Choosing moments to bound the energy of an acyclic C₁₄H₁₆ non-Kekulé diradical in the Hubbard model

The molecule is C₁₄H₁₆, with the SMILES [CH2]C(=C)C=C(C([CH2])=C)C(=C)C=CC=C. Its 14 carbons, numbered in that order, have one π orbital each, and the 13 bonds are 1–2–3, 4–5–6–7, 9–10, 11–12–13–14, 2–4, 5–9, 6–8 and 9–11. The Hamiltonian is H = −t Σ hᵢⱼ + U Σ nᵢ↑nᵢ↓, where hᵢⱼ = Σσ (c†ᵢσ cⱼσ + h.c.) hops along a bond. Here t = 1 and U = 1.5, so energies are in units of t.

E₀ is the lowest energy of this finite lattice model with 14 π electrons. Which of 10 families of constraints raise a lower bound on it most?

Bounds are rounded outwards (lower ones down, upper ones up). Unless stated otherwise, gaps and percentages come from the printed numbers.

The Hückel levels are ±2.243, ±1.770, ±1.618, ±1.298, ±0.618, ±0.388 and 0 (twice), so 14 free electrons leave an open shell, with two in the two orbitals at 0, at a total of −15.87. With the interaction, the best determinant found, which breaks spin symmetry with |n↑ − n↓| up to 0.66, gives E₀ ≤ −11.1235, and a matrix-product state of bond dimension 200 gives E₀ ≤ −11.6700. Their difference, 0.5465, serves as the correlation energy.

A ground state makes the matrix ⟨A†B⟩ positive semidefinite for A, B in any list of operators, and has ⟨A†(Σnᵢ − 14)⟩ = 0, so the least ⟨H⟩ under these conditions is a lower bound. The first list has 1, cᵢσ, nᵢ, nᵢ↑nᵢ↓, cᵢ↑cᵢ↓, the spins Sᵢ and their adjoints. Averaging over spin rotations, particle–hole conjugation and the four permutations of the atoms that preserve H leaves 320 unknown moments, and the bound is −15.8705, which up to rounding is no better than dropping the interaction. No state has the optimal moments found. They make atom 2 empty, single and double with probabilities p₀ = 0.000, p₁ = 1.000 and p₂ = 0.000, for which Cauchy–Schwarz limits √(⟨h₁₂⟩² + ⟨h₂₃⟩² + ⟨h₂₄⟩²) to √(8p₁)(√p₀ + √p₂) = 0.00, yet they have √(1.282² + 1.282² + 0.834²) = 2.00.

At atom 2 the equations of motion are
  [c₂↑, H] = −c₁↑ − c₃↑ − c₄↑ + 1.5n₂↓c₂↑,
  [n₂↓c₂↑, H] = 1.5n₂↓c₂↑ − (n₂↓c₁↑ − S⁻₂c₁↓ + c†₁↓c₂↑c₂↓) − (n₂↓c₃↑ − S⁻₂c₃↓ + c†₃↓c₂↑c₂↓) − (n₂↓c₄↑ − S⁻₂c₄↓ + c†₄↓c₂↑c₂↓).
They suggest some of these 10 candidates, each taken together with adjoints, spin-rotated images and i ↔ j:
- Hubbard operators: nᵢ↓cᵢ↑ on the 14 atoms
- hops: Σσ c†ᵢσ cⱼσ on the 13 bonds
- singlet pairs: cᵢ↑cⱼ↓ − cᵢ↓cⱼ↑ on the 13 bonds
- spin-dressed electrons: Sᶻᵢcⱼ↑ + S⁻ᵢcⱼ↓ on the 13 bonds
- charge-dressed electrons: nᵢcⱼ↑ on the 13 bonds
- spin-3/2 operators: S⁺ᵢcⱼ↓ on the 13 bonds
- assisted hops: Σσ (nᵢ,−σ − ½)c†ᵢσ cⱼσ on the 13 bonds
- distant spin dressings: Sᶻᵢcₖ↑ + S⁻ᵢcₖ↓ on the 16 pairs i, k two bonds apart
- distant pair dressings: c†ₖ↓cᵢ↑cᵢ↓ on the 16 pairs i, k two bonds apart
- three-site operators: the spin-½ parts of c†cc, one factor per atom, on the 16 connected triples

Each round tries every candidate left. The table gives the share of the remaining gap that it closes, and the best is kept. A row ends when its family is kept, and too large means over 3500 moments. Nothing tried in round 6 reaches 2%, so we stop there. Figures for sets whose bounds aren't printed use unrounded values.

candidate | round 1 | round 2 | round 3 | round 4 | round 5 | round 6
Hubbard operators | 87%
hops | 43% | 0% | 0% | 0.1% | 1% | 1%
singlet pairs | 44% | 0% | 0% | 0% | 0% | 0.1%
spin-dressed electrons | 0% | 61%
charge-dressed electrons | 59% | 17% | 17% | 9%
spin-3/2 operators | 0% | 0% | 20% | <0.1% | 0% | 0%
assisted hops | 42% | 0% | 0% | 0% | 0% | too large
distant spin dressings | 0% | 59% | 67%
distant pair dressings | 0% | 11% | 4% | 3% | 10%
three-site operators | 0% | 14% | 50% | too large | too large | too large

round | added | moments | largest block | seconds for the kept set | E₀ ≥ | gap/correlation energy
1 | Hubbard operators | 418 | 24 | 0.1 | −12.2162 | 100%
2 | spin-dressed electrons | 742 | 46 | 0.3 | −11.8835 | 39%
3 | distant spin dressings | 1397 | 72 | 2.2 | −11.7408 | 13%
4 | charge-dressed electrons | 2081 | 94 | 5.0 | −11.7345 | 12%
5 | distant pair dressings | 3284 | 120 | 14 | −11.7283 | 11%

The spin-dressed electrons work together with the Hubbard operators: they raise the bound by under 0.001 in round 1, but by 0.3327 in round 2. Once the Hubbard operators are in, the gain from charge-dressed electrons falls from 2.470 to 0.093. Leaving one family out of the final set multiplies its gap by 11 (Hubbard operators), 2.1 (spin-dressed electrons), 2.2 (distant spin dressings), 1.18 (charge-dressed electrons) and 1.11 (distant pair dressings).

Here are some uncertified moments of the optima found, beside the symmetry-averaged trial state's. Spin correlations are left out where the energy needn't fix them yet.

moment | round 1 | round 2 | round 5 | trial state
⟨n₁↑n₁↓⟩ | 0.081 | 0.104 | 0.116 | 0.120
⟨n₂↑n₂↓⟩ | 0.193 | 0.197 | 0.202 | 0.204
⟨n₄↑n₄↓⟩ | 0.148 | 0.170 | 0.177 | 0.186
⟨n₅↑n₅↓⟩ | 0.169 | 0.188 | 0.194 | 0.199
⟨n₆↑n₆↓⟩ | 0.191 | 0.195 | 0.201 | 0.203
⟨h₁₂⟩ | 1.221 | 1.198 | 1.205 | 1.217
⟨h₂₄⟩ | 0.872 | 0.895 | 0.863 | 0.838
⟨h₄₅⟩ | 1.374 | 1.408 | 1.428 | 1.461
⟨h₅₆⟩ | 0.766 | 0.789 | 0.769 | 0.749
⟨h₅₉⟩ | 0.822 | 0.804 | 0.804 | 0.771
⟨S₁·S₂⟩ | – | −0.246 | −0.224 | −0.226
⟨S₂·S₄⟩ | – | −0.132 | −0.111 | −0.094
⟨S₄·S₅⟩ | – | −0.299 | −0.292 | −0.295
⟨S₅·S₆⟩ | – | −0.102 | −0.084 | −0.073

The mean occupations per one-electron orbital, each rounded on its own, are:

level | round 1 | round 2 | round 5 | trial state
−2.243 | 1.986 | 1.978 | 1.976 | 1.977
−1.770 | 1.978 | 1.969 | 1.968 | 1.968
−1.618 | 1.974 | 1.963 | 1.965 | 1.966
−1.298 | 1.961 | 1.960 | 1.958 | 1.955
−0.618 | 1.855 | 1.906 | 1.902 | 1.909
−0.388 | 1.719 | 1.817 | 1.839 | 1.879
0.000 | 1.000 | 1.000 | 1.000 | 1.000
0.388 | 0.281 | 0.183 | 0.161 | 0.121
0.618 | 0.145 | 0.094 | 0.098 | 0.091
1.298 | 0.039 | 0.041 | 0.042 | 0.045
1.618 | 0.026 | 0.037 | 0.035 | 0.034
1.770 | 0.022 | 0.031 | 0.032 | 0.032
2.243 | 0.014 | 0.022 | 0.024 | 0.023

With the multipliers checked in interval arithmetic, the families kept give −11.7283 ≤ E₀ ≤ −11.6700. For other values of U, here is the bracket with the first list and Hubbard operators, and the share of it that one more family closes. Families that would need 1800 moments or more in the original model are left out.

U | 1 | 2 | 4 | 8 | 16
E₀ ≤ | −12.922 | −10.553 | −7.277 | −4.182 | −2.181
E₀ ≥ | −13.264 | −11.300 | −8.556 | −5.527 | −3.094
hops | 0% | 0% | 0% | 0% | 0%
singlet pairs | 0% | 0% | 0% | 0% | 0%
spin-dressed electrons | 62% | 60% | 58% | 59% | 61%
charge-dressed electrons | 16% | 18% | 20% | 21% | 17%
spin-3/2 operators | 0% | 0% | 0% | 0% | 0%
assisted hops | 0% | 0% | 0% | 0% | 0%
distant spin dressings | 65% | 53% | 37% | 23% | 11%
distant pair dressings | 16% | 8% | 3% | 1% | 0.1%